Delsarte–Yudin bounds for 57 particles on the sphere S² with the soft-core repulsion 1/(1 + r⁶)

N = 57 classical particles lie on the unit sphere in ℝ³, and r is the chord between two. The energy E sums 1/(1 + r⁶) over all 1596 pairs, and E₀ is its minimum. Particles may coincide.

Bounds are rounded outwards (lower ones down, upper ones up). Gaps and the slack on the trial come from the printed bounds.

Write 1/(1 + r⁶) as f(t), with t = x·y = 1 − r²/2. The zonal polynomials of S² are P₁ = t, P₂ = (3t² − 1)/2, P₃ = (5t³ − 3t)/2, P₄ = (35t⁴ − 30t² + 3)/8, P₅ = (63t⁵ − 70t³ + 15t)/8, … By the addition theorem, each structure factor S_k = 1 + (2/57) Σ_pairs P_k(t) is a sum of squares. For h = Σ c_k P_k,
E = 1624.5 c₀ − 28.5 h(1) + Σ_pairs (f − h) + 28.5 Σ_(k≥1) c_k S_k,
so E₀ ≥ 1624.5 c₀ − 28.5 h(1) if h ≤ f and c₁, c₂, … ≥ 0. Numerically f = 0.295 + 0.524 P₁ + 0.325 P₂ + 0.0434 P₃ − 0.0980 P₄ − 0.0946 P₅ − 0.0353 P₆ + … The negative P₄ term rules out h = f.

Linear programs find h, and interval arithmetic proves h ≤ f. The dual optimum (uncertified) gives a particle w partners at each contact point t, and its first negative S_k shows the least degree worth trying next.
degree | t (w) with w ≥ 0.01 | f(t) | lower bound | next S_k ≤ −0.002 (k ≤ 30) | seconds
1 | −0.018 (56) | 0.106 | 169 | S₂ = −27 | 0.02
2 | −1 (13.3), 0.251 (40.6), 1 (2.1) | 0.015, 0.229, 1 | 331.6 | S₃ = −24 | 0.03
3 | −0.885 (12.8), 0.069 (35.4), 1 (7.8) | 0.018, 0.134, 1 | 365.45 | S₆ = −5.1 | 0.03
6 | −1 (4.6), −0.827 (7.7), 0.057 (35.7), 1 (8) | 0.015, 0.02, 0.13, 1 | 365.75 | S₁₁ = −3.1 | 0.04
11 | −0.988 (5.5), −0.816 (6.7), 0.055 (35.7), 1 (8) | 0.016, 0.02, 0.129, 1 | 365.76 | – | 0.04

The best of 300 descents puts the particles on 6 sites, to within r = 0.02: 3 sites holding 10 and 3 sites holding 9. Pairs of sites lie at t = −0.999 (×3), −0.024 (×3), 0.0001 (×6), 0.024 (×3). Its S_k start 0.016, 6.9×10⁻⁵, 0.15, 33, 0.054, 7.1. Its verified energy gives 365.76 ≤ E₀ ≤ 367.29. Random positions average 470.1, so the correlation energy (the amount that the upper bound saves) is 102.8. Relative to the correlation energy, the gap is 193% at degree 1, 35% at 2, 1.8% at 3, 1.5% at 6 and 1.5% at 11.

A short certificate is exactly
h = 0.24266 + 0.4197 P₁ + 0.2626 P₂ + 0.0726 P₃ + 0.0024 P₆,
with h ≤ f proved on 19 subintervals. It has h(1) = 0.99996 against f(1) = 1, so E₀ ≥ 365.70. Its slack on the trial is 1.59. From unrounded values, the S_k supply 61.9% of that, including S₁ (11.9%), S₃ (19.4%) and S₆ (30.6%). The table shares out the rest, assigning the trial's pairs to the nearest local minimum of f − h.
t | P₁, P₂, P₃, P₆ | f | h | pairs | share of slack
−1 | −1, 1, −1, 1 | 0.01538 | 0.01536 | 270 | 0.5%
−0.831 | −0.831, 0.536, −0.188, −0.415 | 0.01996 | 0.01995 | 0 | 0%
0.057 | 0.057, −0.495, −0.085, −0.291 | 0.12973 | 0.12969 | 1083 | 37.0%
1 | 1, 1, 1, 1 | 1.00000 | 0.99996 | 243 | 0.6%

The same h gives E₀ ≥ 0.12133N² − 0.49998N for every N.
N | lower | trial's sites × occupancy | upper
55 | 339.52 | 1×10 + 5×9 | 340.82
56 | 352.49 | 2×10 + 4×9 | 354.00
57 | 365.70 | 3×10 + 3×9 | 367.29
58 | 379.15 | 4×10 + 2×9 | 380.73
59 | 392.85 | 5×10 + 1×9 | 394.29

Must particles come close? If all pairs have r ≥ r₀, h ≤ f is only needed there, and degree 30 gives E ≥ 365.84 for r₀ = 0.02, E ≥ 366.25 for r₀ = 0.05 and E ≥ 369.75 for r₀ = 0.1. The last exceeds the upper bound, so every ground state has a pair with r < 0.1.